Relaxation rate of a kinetically constrained spin chain

In equilibrium the sites of an infinite chain independently hold 0 or 1, with probabilities 2/3 and 1/3. Site i is redrawn at rate 1 in the surroundings 0·01, 0·10, 0·11, 1·00, 1·01, 1·11 (the dot is site i), and is frozen otherwise. Bound the generator's gap Δ.

All bounds are rounded outwards (lower ones down, upper ones up). The percentage width comes from the printed bounds.

Minus the generator is H = Σhᵢ, where hᵢ = g(1 − average over site i), and the rate g depends on the context, which is written with a dot for that site. A site with 11 on its right is always mobile, so that string can spread to free any site, and only constants are invariant.

On 2 free sites (in parentheses) between fixed ones, the nonzero blocks of H are
0(00,01,10,11)01: [[1,−1,0,0], [−2,3,0,−1], [0,0,1,−1], [0,−2,−2,4]]/3, characteristic polynomial x(x − 1)(3x² − 6x + 1), eigenvalues 0, (3 − √6)/3, 1, (3 + √6)/3
0(00,01,10,11)10 (and 2 more with this spectrum): [[2,−1,−1,0], [−2,3,0,−1], [−2,0,2,0], [0,−2,0,2]]/3, characteristic polynomial x(x − 1)(3x² − 6x + 2), eigenvalues 0, (3 − √3)/3, 1, (3 + √3)/3
0(00,01,10,11)11 (and 1 more with this spectrum): [[2,−1,−1,0], [−2,3,0,−1], [−2,0,3,−1], [0,−2,−2,4]]/3, eigenvalues 0, 1 (×2), 2
0(01,10,11)00: [[1,0,−1], [0,1,−1], [−2,−2,4]]/3, eigenvalues 0, 1/3, 5/3
1(00,10,11)00: [[1,−1,0], [−2,3,−1], [0,−2,2]]/3, characteristic polynomial x(9x² − 18x + 7), eigenvalues 0, (3 − √2)/3, (3 + √2)/3

On 3 free sites, the slowest blocks of H are
0(001,010,011,100,101,110,111)00: [[2,0,−1,0,−1,0,0], [0,2,−1,0,0,−1,0], [−2,−2,5,0,0,0,−1], [0,0,0,1,0,−1,0], [−2,0,0,0,2,0,0], [0,−2,0,−2,0,5,−1], [0,0,−2,0,0,−2,4]]/3, characteristic polynomial x(x − 1)(243x⁵ − 1458x⁴ + 3051x³ − 2628x² + 846x − 76), eigenvalues 0, 0.145, 0.417, 1, 1.15, …
1(000,001,010,011,100,101,110,111)00: [[1,0,0,0,−1,0,0,0], [0,2,0,−1,0,−1,0,0], [0,0,1,−1,0,0,0,0], [0,−2,−2,5,0,0,0,−1], [−2,0,0,0,3,0,−1,0], [0,−2,0,0,0,2,0,0], [0,0,0,0,−2,0,3,−1], [0,0,0,−2,0,0,−2,4]]/3, characteristic polynomial x(x − 1)(243x⁶ − 1458x⁵ + 3186x⁴ − 3096x³ + 1305x² − 202x + 6), eigenvalues 0, 0.0384, 0.256, 0.539, 1, …

Upper bounds. A test function Σₓe^(ikx)uₓ gives Δ ≤ f/S, its Dirichlet form over its variance, per site. Below, [w] is 1 where the string w occurs and 0 elsewhere. For u = [000000] at k = 0, f sums probability × rate × |change|² over one direction of each move that contributes: 00000(1→0)01 64/6561 × 2/3 × 4; 00000(1→0)1 32/2187 × 2/3 × 1; 10000(1→0)01 32/6561 × 2/3 × 1; 1(1→0)00000 32/2187 × 2/3 × 1. S is the Fourier sum of the covariances at all distances, and both come from unrounded values. The best few distinct bounds from each length of string, with k the best multiple of π/2 or π/3 for each u:
u | mean | covariance at distance 0, 1, … | k | S | f | Δ ≤
[0] | 2/3 | 2/9 | 0 | 2/9 | 34/243 | 17/27
[00] | 4/9 | 20/81, 8/81 | 0 | 4/9 | 56/243 | 14/27
[01] | 2/9 | 14/81, −4/81 | 0 | 2/27 | 10/243 | 5/9
[000] | 8/27 | 152/729, 80/729, 32/729 | 0 | 376/729 | 40/243 | 15/47
[010] | 4/27 | 92/729, −16/729, 8/729 | π | 140/729 | 76/729 | 19/35
[0000] | 16/81 | 1040/6561, 608/6561, 320/6561, 128/6561 | 0 | 3152/6561 | 80/729 | 45/197
[00000] | 32/243 | 0.114, 0.0704, 0.0412, 0.0217, … | 0 | 7840/19683 | 160/2187 | 9/49
[000000] | 64/729 | 0.0801, 0.0508, 0.0313, 0.0183, … | 0 | 0.308 | 320/6561 | 0.159
Optimizing u on 2, 3, 7, 9 sites (2, 4, 64, 256 parameters, 0.5 s) gives Δ ≤ 0.494, 0.277, 0.110, 0.0892 at k = 0.

Lower bounds. Let εₘ be the least nonzero level of m consecutive terms with the worst fixed boundary. Terms more than 2 apart commute, so their products are ≥ 0, and ‖h‖ ≤ 1. Squaring the block and adding its translates, as Knabe did, then gives Δ ≥ (mεₘ − 2²)/(m − 2), which no length below makes positive. More flexibly, a semidefinite program makes Σᵢⱼhᵢhⱼ/(m − |i − j|) − γΣhᵢ/m + Y⊗1 − 1⊗Y ≥ 0 on the block, where Y acts on the excited states of m − 1 terms, within each class of strings that they connect. Over all translates Y cancels and only distant products are missing, so H² ≥ γH and Δ ≥ γ.
m | largest matrix | εₘ ≥ | that boundary | unknowns in Y | γ | seconds
3 | 8 | 0.0383 | 1…00 | 42 | fails (≈ −0.35) | 0.04
4 | 16 | 0.0303 | 1…00 | 217 | fails (≈ −0.12) | 0.06
5 | 32 | 0.0241 | 1…00 | 945 | 0.00385 | 0.5
6 | 64 | 0.0202 | 1…00 | 3937 | 0.00652 | 12
7 | 128 | 0.0175 | 1…00 | – | not run | 0.05
8 | 256 | 0.0156 | 1…00 | – | not run | 0.2

What mattered at m = 5. Each version of that inequality is limited by a worst block state (uncertified), whose products at distance 0, 1, … add up to about the best γ, in units of its energy. With Y = 0 it has 28, 16, 50, 6, <1% of its energy on successive terms, whereas Y forces equal shares.
version | % of its energy in the leading contexts | products by distance | γ
Y = 0 | 1·00: 72, 1·11: 27, 0·10: 1, the rest: <1 | 1.000, −0.549, −0.956, 0.162, 0.009 | none
no products beyond distance 2 | 0·01: 52, 0·10: 27, 0·11: 9, 1·00: 7, the rest: 5 | 1.000, −0.330, −0.876 | none
full | 1·00: 34, 0·01: 31, 0·10: 24, 0·11: 7, the rest: 4 | 1.0000, −0.6071, −0.4687, 0.0524, 0.0273 | 0.00385

So 0.00652 ≤ Δ ≤ 0.0892, a width of 93% of the upper bound.